A wire network of seven cells at flux 1/5 per square

· 1 · · ·
· 2 3 3 ·
4 2 5 5 5
· 6 7 · ·

Equal digits mark the unit squares of one cell, and thin wires follow the cells' outlines. With f = 1/5 flux quanta per square, bound the lowest eigenvalue λ of (−i d/ds − a)², where a is the vector potential along a wire and junctions are Kirchhoff. In a superconductor, λ sets the Little–Parks shift of Tc.

Bounds are rounded outwards (lower ones down, upper ones up). Percentages come from the printed bounds.

From the picture's lower left corner, the junctions are at A(1, 3), B(2, 3), C(1, 2), D(2, 2), E(4, 2), F(1, 1), G(2, 1), H(3, 1), I(2, 0). A ring of length P whose flux is δ from an integer costs at least (2πδ/P)². Share out each wire's kinetic energy among rings:

cells enclosed | wires | P | flux | level | share | share×level ≥
1 | AB AB′ | 4 | 1/5 | π²/100 | 2/5 | 0.0394
3 | BD BE DE | 6 | 2/5 | 4π²/225 | 3/10 | 0.0526
4 | CF CF′ | 4 | 1/5 | π²/100 | 2/5 | 0.0394
5 | DE DG EH GH | 8 | 3/5 | π²/100 | 1/2 | 0.0493
6 | FG FI GI | 4 | 1/5 | π²/100 | 3/10 | 0.0296
7 | GH GI HI | 4 | 1/5 | π²/100 | 1/5 | 0.0197
1, 2 | AB′ AC BD CF DG FG | 8 | 3/5 | π²/100 | 1/5 | 0.0197
2, 4 | AB AC BD CF′ DG FG | 8 | 3/5 | π²/100 | 1/5 | 0.0197
2, 6 | AB AC BD CF DG FI GI | 8 | 3/5 | π²/100 | 1/10 | 0.0098
6, 7 | FG FI GH HI | 6 | 2/5 | 4π²/225 | 1/5 | 0.0350
2, 3, 5, 6 | AB AC BE CF EH FI GH GI | 14 | 8/5 | 4π²/1225 | 1/10 | 0.0032
2, 3, 5, 7 | AB AC BE CF EH FG GI HI | 14 | 8/5 | 4π²/1225 | 1/10 | 0.0032
2, 5, 6, 7 | AB AC BD CF DE EH FI HI | 14 | 7/5 | 4π²/1225 | 1/10 | 0.0032
1, 2, 3, 4, 5, 6, 7 | AB′ AC BE CF′ EH FI HI | 18 | 11/5 | π²/2025 | 1/5 | 0.0009

No wire's shares may exceed 1 in all, and each wire collects share×level from every ring through it. The phase θ is for later.

wire | cells beside it | ℓ | θ = 2πf∫x dy | share used | cost per probability
AB | 1, 2 | 1 | 0 | 1 | 0.0394 + 0.0197 + 0.0098 + 0.0032 + 0.0032 + 0.0032 = 0.0785
AB′ | 1 | 3 | −2π/5 | 4/5 | 0.0394 + 0.0197 + 0.0009 = 0.0600
AC | 2 | 1 | −2π/5 | 1 | 0.0197 + 0.0197 + 0.0098 + 0.0032 + 0.0032 + 0.0032 + 0.0009 = 0.0597
BD | 2, 3 | 1 | −4π/5 | 9/10 | 0.0526 + 0.0197 + 0.0197 + 0.0098 + 0.0032 = 0.1050
BE | 3 | 3 | −8π/5 | 7/10 | 0.0526 + 0.0032 + 0.0032 + 0.0009 = 0.0599
CF | 2, 4 | 1 | −2π/5 | 1 | 0.0394 + 0.0197 + 0.0098 + 0.0032 + 0.0032 + 0.0032 = 0.0785
CF′ | 4 | 3 | 0 | 4/5 | 0.0394 + 0.0197 + 0.0009 = 0.0600
DE | 3, 5 | 2 | 0 | 9/10 | 0.0526 + 0.0493 + 0.0032 = 0.1051
DG | 2, 5 | 1 | −4π/5 | 1 | 0.0493 + 0.0197 + 0.0197 + 0.0098 = 0.0985
EH | 5 | 4 | −2π | 1 | 0.0493 + 0.0032 + 0.0032 + 0.0032 + 0.0009 = 0.0598
FG | 2, 6 | 1 | 0 | 1 | 0.0296 + 0.0197 + 0.0197 + 0.0350 + 0.0032 = 0.1072
FI | 6 | 2 | −2π/5 | 1 | 0.0296 + 0.0098 + 0.0350 + 0.0032 + 0.0032 + 0.0009 = 0.0817
GH | 5, 7 | 1 | 0 | 1 | 0.0493 + 0.0197 + 0.0350 + 0.0032 = 0.1072
GI | 6, 7 | 1 | −4π/5 | 4/5 | 0.0296 + 0.0197 + 0.0098 + 0.0032 + 0.0032 = 0.0655
HI | 7 | 2 | −6π/5 | 4/5 | 0.0197 + 0.0350 + 0.0032 + 0.0032 + 0.0009 = 0.0620

The cheapest wire bounds the whole, so λ ≥ 0.0597, set by AC. From above, London's trial state has constant modulus. If its phase winds (0, 1, 0, 0, 1, 0, 0) times around the cells, its loop currents 2πj obey Kirchhoff's equations, with lengths as resistances and winding − flux as the source:

4j₁ − j₂ = −1/5
−j₁ + 6j₂ − j₃ − j₄ − j₅ − j₆ = 1 − 2/5
−j₂ + 6j₃ − 2j₅ = −2/5
−j₂ + 4j₄ = −1/5
−j₂ − 2j₃ + 8j₅ − j₇ = 1 − 3/5
−j₂ + 4j₆ − j₇ = −1/5
−j₅ − j₆ + 4j₇ = −1/5

Thus j ≈ (−0.02879, 0.08483, −0.03749, −0.02879, 0.04511, −0.04104, −0.04898), and Σj×(right side) ≈ 0.11346. Times 4π², over the total length 27, this gives λ ≤ 0.1659. The windings (0, 0, 0, 0, 1, 0, 0) give the next-lowest value, 0.2232.

Solving on each wire gives an exact count. The levels below k² number Σ⌊kℓ/π⌋ plus the negative pivots of the Hermitian matrix with diagonal Σ cot kℓ and off-diagonals −Σexp(iθ)/sin kℓ.

Here every kℓ is below π, so only the pivots count.

k | pivots, A to I | count
0.3798 | 5.47, 4.04, 3.52, 3.95, 1.00, 3.21, 6.54, 1.74, 0.0018 | 0
0.3799 | 5.47, 4.04, 3.52, 3.94, 1.00, 3.21, 6.53, 1.74, −0.0039 | 1

The count gives 0.144248 ≤ λ ≤ 0.144325. The rings reach 41% of that upper bound, and London's exceeds it by 15%.

The three methods at this and other fields:

flux f | rings' bound, best shares | λ | London's bound | windings
1/20 | 0.0153 | 0.0264 to 0.0265 | 0.0270 | (0, 0, 0, 0, 0, 0, 0)
1/10 | 0.0436 | 0.0881 to 0.0882 | 0.108 | (0, 0, 0, 0, 0, 0, 0)
1/5 | 0.0635 | 0.144248 to 0.144325 | 0.166 | (0, 1, 0, 0, 1, 0, 0)
3/10 | 0.0728 | 0.159 to 0.160 | 0.215 | (0, 1, 1, 0, 1, 0, 0)
2/5 | 0.0445 | 0.137 to 0.138 | 0.284 | (0, 1, 1, 0, 1, 0, 1)
1/2 | 0.0732 | 0.149 to 0.150 | 0.364 | (0, 1, 1, 0, 2, 1, 0)